Quantum Max Cut on a triangle-free graph with 11 vertices and 20 edges

On 11 qubits, hᵢⱼ = (1 − SWAPᵢⱼ)/2 projects on a singlet. Bound the top eigenvalue λ of Σ hᵢⱼ over the 20 edges 1–2, 1–4, 1–9, 2–3, 2–7, 3–4, 3–11, 4–5, 5–6, 5–8, 5–10, 6–7, 6–9, 6–11, 7–8, 7–10, 8–9, 8–11, 9–10, 10–11.

Bounds are rounded outwards (lower ones down, upper ones up). Percentages come from the printed bounds, and the share of λ that the cut achieves is rounded down.

Any state's score bounds λ from below. A maximum cut, {1,3,5,7,9,11} | {2,4,6,8,10}, misses 1–9, 3–11, and scores 18/2 as a product state. Singlets on the matching 1–4, 3–11, 5–10, 6–9, 7–8 leave 1/4 on the other edges, and score 5 + 15/4 = 8.75.

From above, a star of d edges has Σh ≤ (d+1)/2, so the positive parts of 2⟨h⟩ − 1 form a fractional matching. Its dual, yᵢ + yⱼ ≥ 1 with y = 1/2 on every vertex, gives λ ≤ (20 + 5.5)/2 = 12.75.

Squares of Hermitian operators are nonnegative, and expand by h² = h and {hᵢⱼ, hᵢₖ} = (hᵢⱼ + hᵢₖ − hⱼₖ)/2. Images are under the 48 symmetries generated by (1 3)(9 11), (8 10), (6 8), (2 4)(5 7) and (1 4)(2 3)(5 9)(7 11).
  (2 − (h₁,₂ + h₁,₄ + h₁,₉))² = 4 − 2(h₁,₂ + h₁,₄ + h₁,₉) − 0.5(h₂,₄ + h₂,₉ + h₄,₉), weight 5, 4 images
  (5 − 2(h₅,₆ + h₆,₇ + h₆,₉ + h₆,₁₁))² = 25 − 10(h₅,₆ + h₆,₇ + h₆,₉ + h₆,₁₁) − 2(h₅,₇ + h₅,₉ + h₅,₁₁ + h₇,₉ + h₇,₁₁ + h₉,₁₁), weight 1, 3 images
  (5 − 2(h₁,₉ + h₆,₉ + h₈,₉ + h₉,₁₀))² = 25 − 10(h₁,₉ + h₆,₉ + h₈,₉ + h₉,₁₀) − 2(h₁,₆ + h₁,₈ + h₁,₁₀ + h₆,₈ + h₆,₁₀ + h₈,₁₀), weight 1, 4 images
The weighted sum is ≥ 0, with constant 4×5×4 + 3×25 + 4×25 = 255. Dropping non-edges, each coefficient of −h should reach 20:
  1–2, 1–4, 2–3, 3–4: 2×5×2 = 20
  1–9, 2–7, 3–11, 4–5: 5×2 + 10 = 20
  12 edges like 5–6: 2×10 = 20
So λ ≤ 255/20 = 12.75.

Diagonalization certifies 11.64114 ≤ λ ≤ 11.64115. Measured from the lower end, the stars are 9.5% off and these squares 9.5%. At level k of a hierarchy, a semidefinite program finds the best sum of squares of degree-k polynomials in Paulis or swaps:
  Pauli level 1 (10 moments): λ ≤ 17.8033, 53% off
  swap level 1 (90 moments): λ ≤ 11.9123, 2.3% off
  Pauli level 2 (90 moments, 0.1 s): λ ≤ 11.7894, 1.3% off
  swap level 1 plus products of two edges (266 moments, 0.5 s): λ ≤ 11.64139, 0.0021% off

Uncertified ⟨h⟩ at swap level 1 (in brackets, the top eigenstate), for one edge of each symmetry class: 0.69 (0.74) on 1–2, 0.46 (0.32) on 1–9, 0.61 (0.62) on 5–6. The relaxation puts 17.784 on the 55 pairs within {1…11}, where a total spin ≥ 1/2 allows (11 − 1)(11 + 3)/8 = 17.5. That constraint alone gives 11.8304, closing 30% of the gap.

Total spin 11/2 scores 0. For each lower total spin S, the top eigenvalue, and its bound from swap level 1 with ⟨hS²⟩ = S(S+1)⟨h⟩ imposed:
  S = 9/2, irrep [10,1], dimension 11 − 1 = 10: x/2 ≈ 3.771, where x² − 9x + 11 = 0; bound 3.771
  S = 7/2, irrep [9,2], dimension 55 − 11 = 44: 6.572; bound 6.749
  S = 5/2, irrep [8,3], dimension 165 − 55 = 110: 8.890; bound 9.172
  S = 3/2, irrep [7,4], dimension 330 − 165 = 165: 10.538; bound 10.848
  S = 1/2, irrep [6,5], dimension 462 − 330 = 132: 11.641; bound 11.829
Only S = 1/2 has a bound reaching λ.

By the printed squares alone, the cut achieves 9/12.75 ≥ 70.5% of λ. With an integral matching the star formula would read (20 + 5)/2 = 12.5, which the squares miss but diagonalization confirms.